BH₄⁸⁺ as a regular pentagon, lowest π state: a two-sided bound from Temple's inequality, with the next level bounded by Sturmians

An electron moves around these fixed nuclei, with positions (x, y, z) in bohr:
  1: charge 5 at (0.05, 0, 0)
  2: charge 1 at (−0.89, 1.29, 0)
  3: charge 1 at (−2.41, 0.8, 0)
  4: charge 1 at (−2.41, −0.8, 0)
  5: charge 1 at (−0.89, −1.29, 0)
E is the lowest level that is odd in z. In atomic units, without the constant repulsion between the nuclei, H = −∇²/2 + V, where V is the sum over the nuclei of −(charge)/(distance from the nucleus). The lowest such state is χ = z times a positive function, as it has no nodes beyond those that its symmetry forces. Since ∇²χ = 0, ∇²(χf) = χΔf, where Δf = ∇²f + 2∇χ·∇f/χ.
A variational calculation with many Gaussians gives E ≈ −5.052 (computed). It guides the search, but the proof does not rely on it. The task is to bound E from both sides, without a basis set. Proved bounds are rounded outwards at each step, and the window comes from the printed bounds.

Let E₁ be the next level among states that are odd in z and even in y, as the lowest one is. On these states (H − E)(H − E₁) ≥ 0, as no level lies between. For a trial state with mean ⟨H⟩ < E₁ and variance σ² = ⟨H²⟩ − ⟨H⟩², that gives
  ⟨H⟩ − σ²/(E₁ − ⟨H⟩) ≤ E ≤ ⟨H⟩ (Temple's inequality).
E₁ may be replaced by a proved lower bound that is still above ⟨H⟩, but not by a variational estimate, which is too high. So first bound E₁ from below.

Let T = (k² − ∇²)/2. By the Birman–Schwinger principle, H has as many levels below −k²/2 as −kT⁻¹V has eigenvalues above k. For one nucleus of charge Z, that operator's eigenvalues are Z/n, and its eigenfunctions are the Sturmians of shell n, which are hydrogen-like orbitals that all have the exponent k. Keep the shells n ≤ N on each nucleus, and raise its other eigenvalues to Z/(N + 1). In the inner product ⟨f|T|g⟩, that gives
  −kT⁻¹V ≤ C + F,
where the number C is the sum of Z/(N + 1) over the nuclei, and F is the sum of Z(1/n − 1/(N + 1)) times the projection on each shell that is kept. F has finite rank, so its eigenvalues are those of a small matrix of the Sturmians' overlaps. These are polynomials times exponentials, such as (1 + kR) exp(−kR) for two 1s Sturmians a distance R apart. If C plus F's second largest eigenvalue on these states is at most k, then E₁ ≥ −k²/2. Each step tries one more shell on each group of nuclei, up to N = 3, and keeps the best if it gains enough. Here are the smallest such k, rounded up, as shells are added, where N is listed for the groups of nuclei {1}, {2, 5} and {3, 4}:
  N | size of the matrix | C | k | F's two largest eigenvalues | −k²/2, rounded down
  2, 2, 2 | 3 | 3.000 | 3.2 | 0.837, 0.191 | −5.12
  3, 2, 2 | 5 | 2.583 | 3.03 | 1.255, 0.446 | −4.60 (kept)
  2, 3, 2 | 6 | 2.833 | 3.09 | 0.857, 0.254 | −4.78
  2, 2, 3 | 6 | 2.833 | 3.13 | 0.838, 0.289 | −4.90
  3, 3, 2 | 8 | 2.417 | 2.92 | 1.280, 0.502 | −4.27
  3, 2, 3 | 8 | 2.417 | 2.89 | 1.258, 0.472 | −4.18 (kept)
  3, 3, 3 | 11 | 2.250 | 2.79 | 1.290, 0.539 | −3.90 (kept)
At k = 2.79, the condition was verified in interval arithmetic, which proves E₁ ≥ −3.9.

Terms that are alike share a coefficient, and are written as sums:
  Σ is over all the nuclei
  Σ_A is over nucleus 1
  Σ_B is over nuclei 2 and 5
  Σ_C is over nuclei 3 and 4
  Σ_K is over the pairs (1, 2) and (1, 5), 1.6 apart
  Σ_L is over the pairs (2, 3) and (5, 4), 1.6 apart
  Σ_M is over the pair (3, 4), 1.6 apart
Inside a sum, a is the electron's distance from the first nucleus and b from the second. So |∇a| = 1 and Δa = 4/a, and c = ∇a·∇b is the cosine of the angle between the directions to the two nuclei. Also r² = x² + y² + z².

Now take ψ = χP, with P a combination of Slater-like functions, so that Hψ = χ(VP − ΔP/2). The variance is the mean square of Hψ/ψ − ⟨H⟩, the deviation of the local energy. The tables of regions show where that is large, but do not steer the search. Each round scans a fixed list of functions, with exponents and constants sized from the variational calculation, skipping any that are nearly combinations of those in use. Of the candidates that do not raise ⟨H⟩ too far, it keeps the one that gives the least σ². The others shown are sampled afterwards, favouring a low σ² or ⟨H⟩ but leaving out near-ties with the one kept. These rounds are only computed, and the last state is then treated rigorously.

Using the computed E, draw an exponent at random near 0.9√(−2E), and round it. Start with equal orbitals on all the nuclei, P = Σ(exp(−3a)).
Then ⟨H⟩ ≈ −2.63 and σ² ≈ 14. As ⟨H⟩ is above −3.9, this gives no lower bound yet.

Round 1. The variance comes from these regions:
  region | probability | share of σ² | mean deviation there
  within 0.5 of nucleus 1 | 3% | 1% | −1.7
  within 0.5 of nucleus 2 or 5 | 6% | 33% | 7
  within 0.5 of nucleus 3 or 4 | 6% | 39% | 8
  in between | 84% | 27% | −1.0
  over 2 from every nucleus | 1% | under 0.5% | −2.5
Some of the candidates have these Laplacians:
  f = Σ_K(exp(−2.4a − 0.6b)), Δf = Σ_K((−9.6/a − 2.4/b + 0.36(17 + 8c)) exp(−2.4a − 0.6b)).
  f = Σ_K(b exp(−3a)), Δf = Σ_K((4/b − 12b/a + 9b − 6c) exp(−3a)).
  f = Σ_L(exp(−1.5a − 3b)), Δf = Σ_L((−6/a − 12/b + 11.25 + 9c) exp(−1.5a − 3b)).
  f = Σ_M(exp(−3b)/(2 + a) + exp(−3a)/(2 + b)), Δf = Σ_M((−12/(a(2 + b)) + 9/(2 + b) − 4/(b(2 + b)²) + 6c/(2 + b)² + 2/(2 + b)³) exp(−3a) + (−12/(b(2 + a)) + 9/(2 + a) − 4/(a(2 + a)²) + 6c/(2 + a)² + 2/(2 + a)³) exp(−3b)).
  f = Σ_A(a exp(−4a)), Δf = Σ_A((4/a − 24 + 16a) exp(−4a)).
With the coefficients that minimize σ² for each of the 90 candidates, the results include:
  function | its coefficient | ⟨H⟩ | σ²
  Σ_K(exp(−2.4a − 0.6b)) | 420 | −5.041 | 0.0650
  Σ_K(b exp(−3a)) | 43 | −4.895 | 0.705
  Σ_L(exp(−1.5a − 3b)) | −3.8 | −2.908 | 13.4
  Σ_M(exp(−3b)/(2 + a) + exp(−3a)/(2 + b)) | −2.5 | −3.174 | 12.7
  Σ_A(a exp(−4a)) | 40 | −4.858 | 4.35
Keep Σ_K(exp(−2.4a − 0.6b)). Rounded, P = Σ(exp(−3a)) + 400 Σ_K(exp(−2.4a − 0.6b)).
Then ⟨H⟩ ≈ −5.041 and σ² ≈ 0.065. Temple's correction is about 0.065/1.1 ≈ 0.059.

Round 2. The variance comes from these regions:
  region | probability | share of σ² | mean deviation there
  within 0.5 of nucleus 1 | 12% | 21% | −0.03
  within 0.5 of nucleus 2 or 5 | under 0.5% | 1% | 0.6
  over 2 from every nucleus | 1% | under 0.5% | −0.16
  elsewhere | 87% | 78% | within ±0.005
Some of the candidates have these Laplacians:
  f = x exp(−3√(0.5 + r²))/(0.5 + r²), Δf = (−21x/((0.5 + r²)√(0.5 + r²)) − 14x/(0.5 + r²)² + 9r²x/(0.5 + r²)² + 15r²x/((0.5 + r²)²√(0.5 + r²)) + 8r²x/(0.5 + r²)³) exp(−3√(0.5 + r²)).
  f = Σ_K(exp(−3a − 1.5b)), Δf = Σ_K((−12/a − 6/b + 11.25 + 9c) exp(−3a − 1.5b)).
  f = Σ_K((a + b)² exp(−1.5a − 1.5b)), Δf = Σ_K((8(a + b)/a − 6(a + b)²/a + 8(a + b)/b − 6(a + b)²/b + 4(1 + c) − 12(1 + c)(a + b) + 4.5(1 + c)(a + b)²) exp(−1.5a − 1.5b)).
  f = Σ_C(a exp(−4a)), Δf = Σ_C((4/a − 24 + 16a) exp(−4a)).
  f = Σ_B(exp(−10a)), Δf = Σ_B((100 − 40/a) exp(−10a)).
  f = x² exp(−4√(2 + r²)), Δf = (2 + 16r²x²/(2 + r²) + 4r²x²/((2 + r²)√(2 + r²)) − 36x²/√(2 + r²)) exp(−4√(2 + r²)).
With the coefficients that minimize σ² for each of the 89 candidates, the results include:
  function | its coefficient | ⟨H⟩ | σ²
  x exp(−3√(0.5 + r²))/(0.5 + r²) | 270 | −5.0442 | 0.0396
  Σ_K(exp(−3a − 1.5b)) | −160 | −5.0466 | 0.0426
  Σ_K((a + b)² exp(−1.5a − 1.5b)) | 9.4 | −5.0434 | 0.0546
  Σ_C(a exp(−4a)) | no gain (meaning under about 1%)
  Σ_B(exp(−10a)) | no gain
  Σ_K(b exp(−3a)) | 42 | −5.0442 | 0.0266
  x² exp(−4√(2 + r²)) | 1800 | −5.0435 | 0.0581
Keep Σ_K(b exp(−3a)). Rounded, P = Σ(exp(−3a)) + 500 Σ_K(exp(−2.4a − 0.6b)) + 40 Σ_K(b exp(−3a)).
Then ⟨H⟩ ≈ −5.044 and σ² ≈ 0.027. Temple's correction is about 0.027/1.1 ≈ 0.025.

Round 3. The variance comes from these regions:
  region | probability | share of σ² | mean deviation there
  within 0.5 of nucleus 1 | 13% | 21% | 0.17
  over 2 from every nucleus | 1% | 1% | −0.03
  elsewhere | 86% | 78% | −0.02
Some of the candidates have these Laplacians:
  f = Σ_M(exp(−3b)/(1 + a) + exp(−3a)/(1 + b)), Δf = Σ_M((−12/(a(1 + b)) + 9/(1 + b) − 4/(b(1 + b)²) + 6c/(1 + b)² + 2/(1 + b)³) exp(−3a) + (−12/(b(1 + a)) + 9/(1 + a) − 4/(a(1 + a)²) + 6c/(1 + a)² + 2/(1 + a)³) exp(−3b)).
  f = Σ_L(exp(−3a)/(1 + b)), Δf = Σ_L((−12/(a(1 + b)) + 9/(1 + b) − 4/(b(1 + b)²) + 6c/(1 + b)² + 2/(1 + b)³) exp(−3a)).
  f = Σ_A(exp(−3a)/(1 + a)), Δf = Σ_A((−12/(a(1 + a)) + 9/(1 + a) − 4/(a(1 + a)²) + 6/(1 + a)² + 2/(1 + a)³) exp(−3a)).
  f = Σ_K(ab exp(−1.5a − 1.5b)), Δf = Σ_K((4a/b + 4b/a − 9a − 9b + 2c + 4.5ab − 3ac − 3bc + 4.5abc) exp(−1.5a − 1.5b)).
With the coefficients that minimize σ² for each of the 88 candidates, the results include:
  function | its coefficient | ⟨H⟩ | σ²
  Σ_M(exp(−3b)/(1 + a) + exp(−3a)/(1 + b)) | no gain
  Σ_L(exp(−3a)/(1 + b)) | no gain
  Σ_A(exp(−3a)/(1 + a)) | −43 | −5.0443 | 0.0208
  Σ_K(ab exp(−1.5a − 1.5b)) | 25 | −5.0479 | 0.0165
  Σ_K(exp(−3a − 1.5b)) | −180 | −5.0470 | 0.0126
  x exp(−3√(0.5 + r²))/(0.5 + r²) | 66 | −5.0441 | 0.0257
Keep Σ_K(exp(−3a − 1.5b)). Rounded, P = Σ(exp(−3a)) + 340 Σ_K(exp(−2.4a − 0.6b)) + 20 Σ_K(b exp(−3a)) − 200 Σ_K(exp(−3a − 1.5b)).
Then ⟨H⟩ ≈ −5.047 and σ² ≈ 0.013. Temple's correction is about 0.013/1.1 ≈ 0.012.

Round 4. The variance comes from these regions:
  region | probability | share of σ² | mean deviation there
  within 0.5 of nucleus 1 | 12% | 8% | −0.04
  within 0.5 of nucleus 2 or 5 | under 0.5% | 1% | −0.24
  within 0.5 of nucleus 3 or 4 | under 0.5% | 1% | 2.0
  in between | 87% | 89% | 0.01
  over 2 from every nucleus | 1% | 1% | −0.01
Some of the candidates have these Laplacians:
  f = x exp(−3√(2 + r²))/(2 + r²), Δf = (−21x/((2 + r²)√(2 + r²)) − 14x/(2 + r²)² + 9r²x/(2 + r²)² + 15r²x/((2 + r²)²√(2 + r²)) + 8r²x/(2 + r²)³) exp(−3√(2 + r²)).
  f = Σ_L(a² exp(−3b)), Δf = Σ_L((10 − 12a²/b + 9a² − 12ac) exp(−3b)).
  f = exp(−3√(0.5 + r²)), Δf = (9r²/(0.5 + r²) + 3r²/((0.5 + r²)√(0.5 + r²)) − 15/√(0.5 + r²)) exp(−3√(0.5 + r²)).
With the coefficients that minimize σ² for each of the 87 candidates, the results include:
  function | its coefficient | ⟨H⟩ | σ²
  x exp(−3√(2 + r²))/(2 + r²) | −820 | −5.0495 | 0.00836
  Σ_L(a² exp(−3b)) | −0.22 | −5.0470 | 0.0124
  Σ_A(a exp(−4a)) | −33 | −5.0481 | 0.0109
  exp(−3√(0.5 + r²)) | −110 | −5.0491 | 0.00935
Keep x exp(−3√(2 + r²))/(2 + r²). Rounded, P = Σ(exp(−3a)) + 300 Σ_K(exp(−2.4a − 0.6b)) + 23 Σ_K(b exp(−3a)) − 200 Σ_K(exp(−3a − 1.5b)) − 800x exp(−3√(2 + r²))/(2 + r²).
Then ⟨H⟩ ≈ −5.0495 and σ² ≈ 0.0086. Temple's correction is about 0.0086/1.1 ≈ 0.0078.

Round 5. The variance comes from these regions:
  region | probability | share of σ² | mean deviation there
  within 0.5 of nucleus 1 | 12% | 8% | −0.01
  within 0.5 of nucleus 2 or 5 | under 0.5% | 3% | −0.35
  within 0.5 of nucleus 3 or 4 | under 0.5% | 2% | 2.0
  in between | 87% | 86% | within ±0.005
  over 2 from every nucleus | 1% | 1% | −0.01
Some of the candidates have these Laplacians:
  f = Σ_B(exp(−3a)/(1 + a)), Δf = Σ_B((−12/(a(1 + a)) + 9/(1 + a) − 4/(a(1 + a)²) + 6/(1 + a)² + 2/(1 + a)³) exp(−3a)).
  f = x² exp(−4√(0.5 + r²)), Δf = (2 + 16r²x²/(0.5 + r²) + 4r²x²/((0.5 + r²)√(0.5 + r²)) − 36x²/√(0.5 + r²)) exp(−4√(0.5 + r²)).
  f = Σ_B(a³ exp(−3a)), Δf = Σ_B((18a − 30a² + 9a³) exp(−3a)).
With the coefficients that minimize σ² for each of the 86 candidates, the results include:
  function | its coefficient | ⟨H⟩ | σ²
  Σ_B(exp(−3a)/(1 + a)) | 1.2 | −5.0495 | 0.00823
  Σ_M(exp(−3b)/(1 + a) + exp(−3a)/(1 + b)) | −1.7 | −5.0495 | 0.00809
  x² exp(−4√(0.5 + r²)) | 100 | −5.0503 | 0.00649
  x² exp(−4√(2 + r²)) | 1000 | −5.0509 | 0.00510
  Σ_B(a³ exp(−3a)) | 1.4 | −5.0499 | 0.00795
Keep x² exp(−4√(2 + r²)). Rounded, P = Σ(exp(−3a)) + 280 Σ_K(exp(−2.4a − 0.6b)) + 23 Σ_K(b exp(−3a)) − 160 Σ_K(exp(−3a − 1.5b)) − 900x exp(−3√(2 + r²))/(2 + r²) + 1000x² exp(−4√(2 + r²)).
Then ⟨H⟩ ≈ −5.0508 and σ² ≈ 0.0051. Temple's correction is about 0.0051/1.2 ≈ 0.0043.

Round 6. The variance comes from these regions:
  region | probability | share of σ² | mean deviation there
  within 0.5 of nucleus 1 | 12% | 8% | 0.01
  within 0.5 of nucleus 2 or 5 | under 0.5% | 2% | −0.24
  within 0.5 of nucleus 3 or 4 | under 0.5% | 4% | 1.9
  in between | 87% | 83% | within ±0.005
  over 2 from every nucleus | 1% | 3% | 0.01
Some of the candidates have these Laplacians:
  f = Σ_C(a² exp(−3a)), Δf = Σ_C((10 − 24a + 9a²) exp(−3a)).
  f = exp(−4√(2 + r²)), Δf = (16r²/(2 + r²) + 4r²/((2 + r²)√(2 + r²)) − 20/√(2 + r²)) exp(−4√(2 + r²)).
  f = Σ_L(exp(−2.4a − 0.6b)), Δf = Σ_L((−9.6/a − 2.4/b + 0.36(17 + 8c)) exp(−2.4a − 0.6b)).
  f = Σ_L((a + b) exp(−1.5a − 1.5b)), Δf = Σ_L((4/a + 4/b − 18 − 6a/b − 6b/a + 4.5a + 4.5b − 6c + 4.5ac + 4.5bc) exp(−1.5a − 1.5b)).
With the coefficients that minimize σ² for each of the 85 candidates, the results include:
  function | its coefficient | ⟨H⟩ | σ²
  Σ_C(a² exp(−3a)) | 1.6 | −5.05114 | 0.00471
  exp(−4√(2 + r²)) | −570 | −5.05095 | 0.00496
  Σ_L(exp(−2.4a − 0.6b)) | 15 | −5.05108 | 0.00441
  Σ_L((a + b) exp(−1.5a − 1.5b)) | 18 | −5.05153 | 0.00380
Keep Σ_L((a + b) exp(−1.5a − 1.5b)). Rounded, P = Σ(exp(−3a)) + 1200 Σ_K(exp(−2.4a − 0.6b)) + 94 Σ_K(b exp(−3a)) − 700 Σ_K(exp(−3a − 1.5b)) − 4000x exp(−3√(2 + r²))/(2 + r²) + 4000x² exp(−4√(2 + r²)) + 20 Σ_L((a + b) exp(−1.5a − 1.5b)).
Then ⟨H⟩ ≈ −5.0516 and σ² ≈ 0.0039. Temple's correction is about 0.0039/1.2 ≈ 0.0033.
In one more round, the best candidate cuts σ² by less than 13%, so stop here.

For the last state kept, integration with interval arithmetic on boxes, with separate bounds at the nuclei and far away, gives −5.05188 ≤ ⟨H⟩ ≤ −5.05130 and σ² ≤ 0.00392. Temple's correction is at most 0.00392/1.15 ≤ 0.00341, which proves −5.05529 ≤ E ≤ −5.05130, a window of 0.0040.